⁹⁵Pd in the p1/2–g9/2 shell model with a surface delta force, spin 5/2

⁹⁵Pd is modelled as eight protons and eleven neutrons outside an inert ⁷⁶Sr core, in the finite basis of the orbits 1p1/2 and 0g9/2 at ε = 0 and 0.9 MeV. They interact only through the surface delta force −4πA δ(Ω₁₂), with all radial integrals set to 1 and A = 0.2 MeV for pairs of isospin 0 and 0.3 MeV for isospin 1. Bound E, the lowest of the 36 levels with spin I = 5/2 and either parity.

After allowing for any numerical error, bounds are rounded outwards (lower ones down, upper ones up). Gaps come from the printed numbers.

Diagonal elements of the interaction V, in MeV:
p1/2–p1/2, J = 0, 1: −0.30, −0.20
p1/2–g9/2, J = 4, 5: −0.40, −0.22 (T = 0) and 0, −0.27 (T = 1)
g9/2–g9/2, J = 0…9: −1.50, −0.52, −0.36, −0.22, −0.19, −0.18, −0.11, −0.20, −0.06, −0.36
Between J = 0 pairs in p1/2, g9/2, V ≈ [−0.30, −0.67; −0.67, −1.50].

Average over all determinants of protons (p1/2)² (g9/2)⁶, neutrons (p1/2)² (g9/2)⁹. Pair counts times means of the unrounded V, isospin 0 then 1, are 3·(−0.2000) + 3·(−0.3000) for p1/2–p1/2, 15·(−0.3000) + 45·(−0.1500) for p1/2–g9/2 and 29.7·(−0.2727) + 75.3·(−0.1667) for g9/2–g9/2. With Σε = 13.5, this centroid, taken without regard to spin, is −19.90.

H is the sum over 171 pairs of V + (ε₁ + ε₂)/18, whose lowest eigenvalues, with their (J, T), are at least −1.718 (0⁺, 1), −0.565 (1⁺, 0), −0.351 (4⁻, 0) and −0.264 (2⁺, 1). So E ≥ 171·(−1.718) ≥ −293.78. By Sasaki's bound one pair state holds at most (19 − 1)/2 = 9 pairs, so filling the multiplets gives E ≥ 27·(−1.718) + 27·(−0.565) + 81·(−0.351) + 36·(−0.264) ≥ −99.58.

Minimizing ⟨H⟩ over two-body density matrices that obey necessary conditions gives a lower bound. Coupled to good angular momentum, the matrix has 18 entries, with ⟨I²⟩ = 35/4 (which fixes the spin only on average) and ⟨T²⟩ ≥ 15/4. D, Q and G require ⟨O†O⟩ ≥ 0 for O = aa, a†a† and a†a, and T1 and T2 require ⟨O†O + OO†⟩ ≥ 0 for a†a†a† and a†a†a, in blocks labelled by the rank, parity and isospin of O. Where a row's optimum clearly violates a block not yet imposed, one is named. The last row gives up isospin averaging, to fix exactly Z = 8 valence protons.
conditions | blocks, largest size | E ≥ | gap | violated eigenvalue | time
D | 14, 2 | −173.79 | 11923% | G(1⁺, 0): −35 | 20 ms
DQ | 28, 2 | −29.19 | 626% | G(1⁺, 0): −0.60 | 50 ms
DG | 38, 2 | −24.32 | 245% | Q(7⁺, 0): −0.15 | 40 ms
DQG | 52, 2 | −23.60 | 189% | T2(11/2⁺, 1/2): −0.052 | 60 ms
+T1 | 93, 5 | −23.60 | 189% | T2(11/2⁺, 1/2): −0.052 | 0.1 s
+T2 | 140, 16 | −23.20 | 158% | – | 0.3 s
+sharp Z | 156, 32 | −22.79 | 126% | – | 0.5 s
From above, diagonalization in the better parity sector (202 states, 0.3 s) gives −21.18. So −22.79 ≤ E ≤ −21.18 MeV, with the lower bound from the +sharp Z row, whose own certificate isn't printed. Gaps to that upper bound are shares of 1.28 MeV, the trial state's gain below the centroid.

In the trial state, the DQG certificate's squares make up its gap of 2.42 MeV (G 79%, Q 21%). Of its 24 G blocks, these matter most. Listed, from unrounded values, are the lowest eigenvalue at the DQ optimum, the MeV lost if the block is dropped, its squares' value in the trial state, and the main transitions in its leading square.
block | eigenvalue | loss | value | transitions
(9⁺, 0) | −0.24 | 0.25 | 0.60 | 100% g9/2→g9/2
(5⁻, 0) | −0.40 | 0.15 | 0.17 | 74% g9/2→p1/2, 26% p1/2→g9/2
(5⁺, 0) | −0.27 | 0.10 | 1.02 | 100% g9/2→g9/2
(1⁺, 0) | −0.60 | 0.056 | 0.01 | 60% p1/2→p1/2, 40% g9/2→g9/2
(3⁺, 0) | −0.24 | 0.040 | 0.05 | 100% g9/2→g9/2

The orbits' occupations (uncertified), and the number of pairs in the fullest J = 0 isotriplet:
optimum | p1/2 | g9/2 | pairs
DQ | 3.20 | 15.80 | 7.90
DQG | 3.69 | 15.31 | 3.90
+T1 | 3.69 | 15.31 | 3.90
+T2 | 3.74 | 15.26 | 3.82
diagonalization | 3.90 | 15.10 | 2.97

The lowest level of each of these spins, with the same H, has these two lower bounds and upper bound:
I | DQG | +T2, proton number fixed exactly | E ≤
1/2 | −23.63 | −22.69 | −21.46
3/2 | −23.62 | −22.75 | −21.12
5/2 | −23.60 | −22.79 | −21.18
7/2 | −23.58 | −22.80 | −21.24
9/2 | −23.54 | −22.76 | −22.34
11/2 | −23.50 | −22.68 | −21.18
13/2 | −23.45 | −22.57 | −21.20
These figures can't order I = 1/2, 3/2, 5/2, 7/2, 11/2 or 13/2 against I = 9/2. A mixture of the I = 1/2 and 9/2 trial states has the same ⟨I²⟩ as I = 5/2 and an energy of at most −21.75, so no further positivity condition could lift that spin's bound above that energy.